Density-matrix conditions for a wheel with 7 spokes in the extended Hubbard model

The eight sites have one orbital each, and the 14 bonds are 1–2–…–8, 1–7, 1–8, 2–8, 3–8, 4–8, 5–8 and 6–8. The Hamiltonian is H = −t Σ hᵢⱼ + U Σ nᵢ↑nᵢ↓ + V Σ (nᵢ − 1)(nⱼ − 1), where hᵢⱼ = Σσ (c†ᵢσ cⱼσ + h.c.) hops along a bond. Here t = 1, U = 2 and V = 0.5 on the bonds, so energies are in units of t.

We bound E₀, the lowest energy of this finite lattice model with six electrons and any spin, by minimizing ⟨H⟩ under conditions that every two-electron density matrix obeys. The dual solutions are verified in interval arithmetic.

Bounds are rounded outwards (lower ones down, upper ones up). Gaps, gains and their percentages come from the printed numbers, and those marked ≤ are rounded up.

The one-electron levels are −3.828, −1.247 (twice), 0.445 (twice), 1.802 (twice) and 1.828, so six free electrons close a shell below a gap of 1.692. The best determinant found gives E₀ ≤ −10.6646 and a Lanczos vector of spin 0 over 3136 determinants gives E₀ ≤ −10.9174, a correlation energy of 0.2528.

Averaged over spin rotations and the 14 permutations of the sites that preserve H, the one- and two-electron density matrices have 109 distinct entries, which fix ⟨H⟩ and are tied by ⟨Σnᵢ⟩ = 6 and ⟨c†c(Σnᵢ − 6)⟩ = 0. Condition D asks for ⟨A†A⟩ ≥ 0 for every combination A of products cc, which gives blocks of 36 singlet and 28 triplet pairs. Alone, it lets all 15 electron pairs take the ground state of two electrons with the one-body terms divided by 5, after the products of charges are expanded. That energy is at least −1.8991 for a singlet and −1.5587 for a triplet, so E₀ ≥ 7 + 15×(−1.8991) = −21.4865. This puts 5.64 electrons in one orbital.

Q does the same for c†c†, and G for c†c less a constant, with 64 charge and 64 spin operators. T1 and T2 ask for ⟨A†A + AA†⟩ ≥ 0 with A made of ccc or of c†cc, in which three-electron terms cancel; T2 has 512 spin-½ and 224 spin-3/2 operators. Symmetry splits the blocks further.

conditions | largest block | seconds | E₀ ≥ | gap/correlation energy
DQ | 21 | 0.07 | −11.446 | 209%
DG | 34 | 0.1 | −10.9922 | 30%
DQG | 34 | 0.2 | −10.9817 | 25%
DQG + T1 | 85 | 0.6 | −10.9482 | 12%
DQG + T2 terms within a bond | 50 | 0.3 | −10.9811 | 25%
DQG + T2 terms on any two sites | 92 | 0.4 | −10.9707 | 21%
DQG + T1 + T2 | 260 | 10 | −10.9262 | 3.5%

The optima found violate the missing conditions by these lowest eigenvalues, for A with a unit vector of coefficients over distinct products of spin orbitals.

optimum | Q (singlet, triplet) | G (charge, spin) | T1 (spin ½, 3/2) | T2 (spin ½, 3/2)
D | −1.9, −1.9 | −1.2, −11 | −2.0, −2.0 | −11, −11
DQ | imposed | −0.17, −0.062 | −0.11, −0.029 | −0.22, −0.12
DG | −0.016, ≥ 0 | imposed | −0.017, −0.0025 | −0.019, −0.0056
DQG | imposed | imposed | −0.0065, −0.0017 | −0.0099, −0.0053
DQG + T1 | imposed | imposed | imposed | −0.0032, −0.0019

A most violated T2 operator at the DQG optimum has 0%, 40% and 60% of its weight on one, two and three sites. Of the 0.0555 that T1 and T2 gain together, T1 alone brings 60% and T2 within bonds 1%. Taking one block out of DQG lowers its unrounded bound by 0.245 for G's charge block, 0.096 for G's spin block, 0.038 for D's singlets, 0.017 for D's triplets and 0.010 for Q's singlets, and by under 0.001 for Q's triplets. Some of the uncertified optimal moments compare with the symmetry-averaged trial state's as follows.

moment | DQ | DQG | all five | trial state
⟨n₁⟩ | 0.754 | 0.754 | 0.755 | 0.755
⟨n₈⟩ | 0.725 | 0.720 | 0.717 | 0.716
⟨n₁↑n₁↓⟩ | 0.063 | 0.100 | 0.106 | 0.108
⟨n₈↑n₈↓⟩ | 0.072 | 0.094 | 0.113 | 0.115
⟨h₁₂⟩ | 1.012 | 1.049 | 1.053 | 1.055
⟨h₁₈⟩ | 0.708 | 0.713 | 0.717 | 0.717
⟨S₁·S₂⟩ | −0.175 | −0.136 | −0.134 | −0.133
⟨S₁·S₈⟩ | −0.078 | −0.058 | −0.053 | −0.052
natural occupation 2 | 1.883 | 1.950 | 1.954 | 1.957
natural occupation 3 | 1.883 | 1.950 | 1.954 | 1.957
natural occupation 4 | 0.094 | 0.036 | 0.034 | 0.032
natural occupation 5 | 0.094 | 0.036 | 0.034 | 0.032

As the electron number N varies, the first three rungs give these lower bounds.

N | best determinant | trial spin | E₀ ≤ | DQ | DG | DQG | last gap/correlation energy
2 | −4.48556 | 0 | −4.51358 | −4.51359 | −4.51359 | −4.51359 | ≤0.04%
3 | −6.539 | 1/2 | −6.594 | −6.697 | −6.615 | −6.615 | 38%
4 | −8.425 | 1 | −8.511 | −8.735 | −8.552 | −8.552 | 48%
5 | −9.640 | 1/2 | −9.818 | −10.276 | −9.996 | −9.914 | 54%
6 | −10.6646 | 0 | −10.9174 | −11.446 | −10.9922 | −10.9817 | 25%
7 | −9.829 | 1/2 | −10.108 | −11.003 | −10.330 | −10.326 | 78%
8 | −8.667 | 1 | −8.939 | −10.014 | −9.222 | −9.182 | 89%